Moment hierarchy for a compass-type model on the J₁–J₂ Lieb lattice, K = (−1, −0.2, −0.5)

Spins 1/2 with Pauli matrices σ = (X, Y, Z) sit on the infinite J₁–J₂ Lieb lattice. Its 2D cell has three sites (A, B, C), and C(0,1) is C shifted by (0,1) cells. Each cell's eight bonds form three symmetry classes:
class 1, K₁ = −1: x-bond A–C; y-bond A–C(0,1) (first neighbours, making chains)
class 2, K₂ = −0.2: z-bonds B–C, B–C(−1,0) (first neighbours, making chains)
class 3, K₃ = −0.5: x-bonds A–B(0,1), A–B(1,1); y-bonds A–B, A–B(1,0) (second neighbours, making a connected net)
H = Σ K σᵞᵢσᵞⱼ counts each bond once. Here γ is the bond's own axis. Bound the ground-state energy per site, e.

Bounds and proved ranges are rounded outwards (lower ends down, upper ends up). Gaps and percentages come from the printed numbers.

Let k₁, k₂, k₃ be the means of ⟨σᵞσᵞ⟩ over each class. Then e = −(2/3)k₁ − (2/15)k₂ − (2/3)k₃. A symmetry that permutes the bonds' axes permutes X, Y and Z with them, by a rotation that includes time reversal if the permutation is odd. Squares give a first bound. Products are symmetrized, so that anticommuting strings cancel, and a string outside H is bounded by ±1.
Call B site 0 and C, C(−1,0), A(0,−1), A(−1,−1), A, A(−1,0) sites 1 to 6, with T₁ = Z₀Z₁+Z₀Z₂ and T₂ = X₀X₃+X₀X₄+Y₀Y₅+Y₀Y₆. For V = −2.9 + 0.2 T₁ + T₂,
  0 ≤ V² = 8.41 − 1.16 T₁ − 5.8 T₂ + 0.04 T₁² + 0.4 T₁T₂ + T₂².
On average T₁ = 2k₂, T₂ = 4k₃, T₁² ≤ 4, T₁T₂ = 0 and T₂² ≤ 8, so −2.32 k₂ − 23.2 k₃ ≥ −16.57.
Call C site 0 and A, A(0,−1), B, B(1,0) sites 1 to 4, with T₁ = X₀X₁+Y₀Y₂ and T₂ = Z₀Z₃+Z₀Z₄. For V = −1.4 + T₁ + 0.1 T₂,
  0 ≤ V² = 1.96 − 2.8 T₁ − 0.28 T₂ + T₁² + 0.2 T₁T₂ + 0.01 T₂².
On average T₁ = 2k₁, T₂ = 2k₂, T₁² = 2, T₁T₂ = 0 and T₂² ≤ 4, so −5.6 k₁ − 0.56 k₂ ≥ −4.
Multiplying by 0.02874 and 5/42 and adding gives e ≥ −0.95242 + R, with the remainder R = 0.00002 k₂ + 0.00011 k₃ (rounded away from zero). Since k₂ ≥ −1 and k₃ ≥ −1, R ≥ −0.00013. So e ≥ −0.9526.

Any state bounds e from above. These repeat a unit along the given cell vectors, perhaps with commuting or disjoint gates on top, so that interval arithmetic can evaluate them on the infinite lattice.
optimized unit | repeated by | e ≤
three unentangled spins | (1,0) (0,1) | −0.6666
three spins with 8 commuting gates exp(−iθSᶻSᶻ), one a bond, in local axes | (1,0) (0,1) | −0.7543
one 15-site cluster | (2,−1) (1,2) | −0.7422
one 15-site cluster joined by three 4-site and one 3-site gate | (2,−3) (1,1) | −0.7605

The matrix ⟨P†Q⟩ over any list of operators is positive semidefinite in every state. A ground state averaged over symmetries keeps its energy, so entries can be equated under translations and 4 point operations, and many vanish or coincide by spin symmetries and time reversal. Optimizing over the remaining entries, or moments, is a semidefinite program, whose dual certificate is verified in interval arithmetic. Lists are centred on A, B and C, with 1 included, and reach is the sum of an operator's sites' distances from the centre, in bonds. For example, with A, C, C(0,1), B(0,1) as sites 0 to 3, the matrix's real part includes
P \ Q | X₀ | X₁ | X₃ | iZ₀Y₂
X₀ | 1 | k₁ | k₃ | k₁
X₁ | k₁ | 1 | ⟨X₁X₃⟩ | 0
X₃ | k₃ | ⟨X₁X₃⟩ | 1 | 0
iZ₀Y₂ | k₁ | 0 | 0 | 1

rung | operators added (how many at each centre) | moments | e ≥ | relative gap to −0.7605 | uncertified k₁, k₂, k₃ | seconds
1 | X, Y, Z to reach 1 (21+21+15); H's own bond strings to reach 1 (6+6+4) | 13 | −0.9522 | 25% | 0.70, 0.14, 0.70 | <0.1
2 | X, Y, Z to reach 3 (111+111+99); H's own bond strings to reach 4 (36+36+32) | 164 | −0.9522 | 25% | 0.70, 0.14, 0.70 | 0.1
3 | other Pauli strings on bonds to reach 2 (80+80+64) | 240 | −0.8302 | 9.2% | 0.65, 0.16, 0.57 | 0.2
4 | products of spins two steps apart to reach 2 (207+207+126) | 769 | −0.8071 | 6.1% | 0.63, 0.16, 0.55 | 0.6
5 | three-spin products to reach 2 (405+405+162) | 1199 | −0.8010 | 5.3% | 0.62, 0.15, 0.55 | 2
6 | X, Y, Z to reach 4 (183+183+183); H's own bond strings to reach 5 (66+66+60); other Pauli strings on bonds to reach 4 (288+288+256); products of spins two steps apart to reach 3 (351+351+342); three-spin products to reach 3 (945+945+594) | 4492 | −0.7918 | 4.1% | 0.62, 0.12, 0.55 | 32
Three-spin products live on connected triples.

Starting from rung 5's −0.8010, each group of operators is either dropped or extended by one shell, and the extensions' gains were used to choose rung 6:
operators | e ≥ if dropped | next reach (how many) | moments | e ≥ if extended
X, Y, Z | −0.8038 | 4 (183+183+183) | 1616 | −0.7994
H's own bond strings | −0.8032 | 5 (66+66+60) | 1526 | −0.7994
other Pauli strings on bonds | −0.8038 | 3 (224+224+160) | 1493 | −0.7990
products of spins two steps apart | −0.8182 | 3 (351+351+342) | 1750 | −0.7990
three-spin products | −0.8071 | 3 (945+945+594) | 2636 | −0.7963
Dropping products of spins two steps apart costs most, 0.0172 or 42% of that rung's gap. Of the extensions that were run, that of three-spin products gains most, 0.0047 or 12% of that rung's gap. Adding other Pauli strings on bonds gained 0.122 at first, but only 0.0028 of that is lost by dropping them now.

Rung 6 raises the −0.9526 worked out above to −0.7918, with a separate certificate that isn't printed. So −0.7918 ≤ e ≤ −0.7605, which is 0.0939 to 0.1252 below the unentangled state's −0.6666. Diagonalizing 12 sites with periods (2,0) (0,2) gives an uncertified −0.7876. Minimizing and maximizing a mean under rung 5 and e ≤ −0.7605 bounds it too.
symmetry-averaged mean | rung 6, uncertified | best trial state | proved range
k₁ | 0.617 | 0.599 | 0.525 to 0.672
k₂ | 0.124 | 0.097 | −0.152 to 0.423
k₃ | 0.545 | 0.523 | 0.444 to 0.590

At other values of K₃, rung 5 and a state with commuting gates, its repeating unit and angles chosen afresh for each row, give these bounds, beside the rung's uncertified means:
K₃ | e ≥ | e ≤ | relative gap | k₁ | k₂ | k₃
−1.1 | −1.2489 | −1.1823 | 5.6% | 0.60 | 0.09 | 0.57
−0.9 | −1.0977 | −1.0380 | 5.8% | 0.61 | 0.10 | 0.56
−0.7 | −0.9482 | −0.8951 | 5.9% | 0.62 | 0.12 | 0.56
−0.3 | −0.6571 | −0.6172 | 6.5% | 0.63 | 0.17 | 0.53
−0.1 | −0.5238 | −0.4875 | 7.4% | 0.65 | 0.26 | 0.41
0.3 | −0.6571 | −0.6172 | 6.5% | 0.63 | 0.17 | −0.53